Order of two Bloch levels at k = (0, 1, 0) in a body-centred orthorhombic lattice with space group Ibca

A particle in the infinite continuum has H = −∇² + V, with

V = −2 C₁ + 4 C₂ − 4 C₃
C₁ = cos 2x
C₂ = sin x sin 2y cos z
C₃ = sin 2x cos y sin z

The coordinates are the phases bᵢ·r of the conventional cell's reciprocal basis, so ∇² = ∂x² + 0.75∂y² + 1.25∂z², with energies in units of ħ²b₁²/2m. Reciprocal vectors G = (h, j, l) have integer entries with h + j + l even, and |G|² = h² + 0.75j² + 1.25l².

At Bloch vector k = (0, 1, 0), sector A is even under (x, y, z) → (−x + π, y, −z), (−x, y, z + π) and (x + π, −y, z). Sector B is even under (−x, y, z + π) and (−x, −y + π, z), and odd under (−x, −y, −z). Bound their lowest levels, E_A and E_B, and Δ = E_B − E_A.

Bounds are rounded outwards (lower ones down, upper ones up). Percentages, and bounds on Δ for this V, come from the printed numbers.

Term by term V ≥ −(2×1 + 4×1 + 4×1) = −10, and subdividing the cell proves V ≥ v = −4.53.

Sector A has symmetrized waves of kinetic energy 0.75, 3, 4.75, …, of which eleven are needed.

function | kinetic energy t | mean square
f₁ = cos y | 0.75 | 1/2
f₂ = sin x sin y cos z | 3 | 1/8
f₃ = cos 2x cos y | 4.75 | 1/4
f₄ = sin 2x sin z | 5.25 | 1/4
f₅ = sin 2x cos 2y sin z | 8.25 | 1/8
f₆ = sin x sin 3y cos z | 9 | 1/8
f₇ = sin 3x sin y cos z | 11 | 1/8
f₈ = cos 4x cos y | 16.75 | 1/4
f₉ = sin 3x sin 3y cos z | 17 | 1/8
f₁₀ = sin 4x sin z | 17.25 | 1/4
f₁₁ = sin 4x cos 2y sin z | 20.25 | 1/8

C₁f₁ = f₃
C₂f₁ = (1/2) f₂ + (1/2) f₆
C₃f₁ = (1/2) f₄ + (1/2) f₅
Vf₁ = 2 f₂ − 2 f₃ − 2 f₄ − 2 f₅ + 2 f₆
C₁f₃ = (1/2) f₁ + (1/2) f₈
C₂f₃ = −(1/4) f₂ − (1/4) f₆ + (1/4) f₇ + (1/4) f₉
C₃f₃ = (1/4) f₁₀ + (1/4) f₁₁
Vf₃ = −f₁ − f₂ − f₆ + f₇ − f₈ + f₉ − f₁₀ − f₁₁

So f₁ has energy θ = 0.75, and squared couplings (after normalization) w₂ = 2²/4 = 1, w₃ = 2²/2 = 2, w₄ = 2²/2 = 2, w₅ = 2²/4 = 1 and w₆ = 2²/4 = 1. Orthogonal to f₁ and f₃, H ≥ t + v ≥ 3 − 4.53 = −1.53. So E = −2.09 is a lower bound if the Schur complement of H − E on f₁ and f₃ is nonnegative. Each other function lowers that by at most the product of its couplings over t + v − E, which leaves 1/2 × [[a, b], [b, c]], with
a = 2.84 − 1/0.56 − 2/2.81 − 1/5.81 − 1/6.56 ≥ 0.017
c = 3.42 − 0.25/0.56 − 0.25/6.56 − 0.25/8.56 − 0.5/14.31 − 0.25/14.56 − 0.5/14.81 − 0.25/17.81 ≥ 2.806
|b| = |−1 + 0.5/0.56 + 0.5/6.56| ≤ 0.031
As a > 0 and ac ≥ b², E_A ≥ −2.09. From above, f₁ + u f₃ has energy (0.75 − 2 u + 2.375 u²)/(1 + 0.5 u²), and u = 0.45 gives E_A ≤ 0.31.

Sector B starts at t = 0.75, 3, 4.75, …, of which nine are needed.

function | t | mean square
g₁ = sin y | 0.75 | 1/2
g₂ = sin x cos y cos z | 3 | 1/8
g₃ = cos 2x sin y | 4.75 | 1/4
g₄ = sin 2x sin 2y sin z | 8.25 | 1/8
g₅ = sin x cos 3y cos z | 9 | 1/8
g₆ = sin 3x cos y cos z | 11 | 1/8
g₇ = cos 4x sin y | 16.75 | 1/4
g₈ = sin 3x cos 3y cos z | 17 | 1/8
g₉ = sin 4x sin 2y sin z | 20.25 | 1/8

C₁g₁ = g₃
C₂g₁ = (1/2) g₂ − (1/2) g₅
C₃g₁ = (1/2) g₄
Vg₁ = 2 g₂ − 2 g₃ − 2 g₄ − 2 g₅
C₁g₃ = (1/2) g₁ + (1/2) g₇
C₂g₃ = −(1/4) g₂ + (1/4) g₅ + (1/4) g₆ − (1/4) g₈
C₃g₃ = (1/4) g₉
Vg₃ = −g₁ − g₂ + g₅ + g₆ − g₇ − g₈ − g₉

Here θ = 0.75, and w₂ = 2²/4 = 1, w₃ = 2²/2 = 2, w₄ = 2²/4 = 1 and w₅ = 2²/4 = 1. Keeping g₁ and g₃, with E = −1.96 below 3 − 4.53:
a = 2.71 − 1/0.43 − 1/5.68 − 1/6.43 ≥ 0.052
c = 3.355 − 0.25/0.43 − 0.25/6.43 − 0.25/8.43 − 0.5/14.18 − 0.25/14.43 − 0.25/17.68 ≥ 2.638
|b| = |−1 + 0.5/0.43 + 0.5/6.43| ≤ 0.241
As a > 0 and ac ≥ b², E_B ≥ −1.96. From above, g₁ + u g₃ has energy (0.75 − 2 u + 2.375 u²)/(1 + 0.5 u²), and u = 0.45 gives E_B ≤ 0.31.

So far −2.27 ≤ Δ ≤ 2.4, which leaves the order open. Now let P project on a sector's n functions of least kinetic energy, listed above or not. Ritz's upper bound ignores the rest. Schur's lower bound keeps the couplings to them, but lowers V to −4.53 among them. Aronszajn's lowers W = V + 4.53 ≥ 0 to WP(PWP)⁻¹PW, and also bounds the second level, which Temple's inequality needs.

sector | n | Ritz (upper) | Schur | Aronszajn | Temple | (upper − best lower)/splitting | time
A | 1 | 0.75 | −2.31 | −1.80 | no bound | 800% | 4 ms
A | 3 | 0.16 | −1.17 | −0.91 | −3.84 | 336% | 4 ms
A | 7 | −0.28 | −0.48 | −0.46 | −0.71 | 56% | 4 ms
A | 16 | −0.367 | −0.407 | −0.404 | −0.528 | 12% | 5 ms
A | 36 | −0.39583 | −0.39654 | −0.39652 | −0.40143 | 0.22% | 8 ms
A | 81 | −0.3964280 | −0.3964361 | −0.3964360 | −0.3965317 | 0.0025% | 16 ms
A | 179 | −0.39643533 | −0.39643535 | −0.39643536 | −0.39643558 | 6.3×10⁻⁶% | 52 ms
B | 1 | 0.75 | −2.13 | −1.77 | no bound | 791% | 7 ms
B | 3 | 0.16 | −0.31 | −0.25 | −1.86 | 129% | 5 ms
B | 7 | 0.02 | −0.17 | −0.16 | −0.38 | 56% | 5 ms
B | 16 | −0.066 | −0.082 | −0.081 | −0.143 | 4.7% | 6 ms
B | 36 | −0.07753 | −0.07787 | −0.07786 | −0.08044 | 0.10% | 10 ms
B | 80 | −0.0778098 | −0.0778133 | −0.0778133 | −0.0778626 | 0.0011% | 21 ms

Hence 0.31862203 ≤ Δ ≤ 0.31862555, and A is lower. Among all the levels at this k (uncertified), E_A is band 2 and E_B is band 3.

First-order perturbation theory gives Δ = 0, missing the splitting. Second order gives 0.75 − 1/2.25 − 2/4 − 2/4.5 − 1/7.5 − 1/8.25 ≈ −0.893 for A, which is provably too low, by about 156% of |Δ|. For B it gives 0.75 − 1/2.25 − 2/4 − 1/7.5 − 1/8.25 ≈ −0.449, which is provably too low, by about 116% of |Δ|.

With λV in place of V, the two unrounded second-order sums predict Δ ≈ 0.4444 λ².

λ | predicted | certified Δ
−1 | 0.444 | [0.175, 0.176]
0.25 | 0.0278 | [0.0267, 0.0268]
0.5 | 0.111 | [0.0981, 0.0982]
1 | 0.444 | [0.318, 0.319]
2 | 1.78 | [0.849, 0.850]
4 | 7.11 | [1.64, 1.65]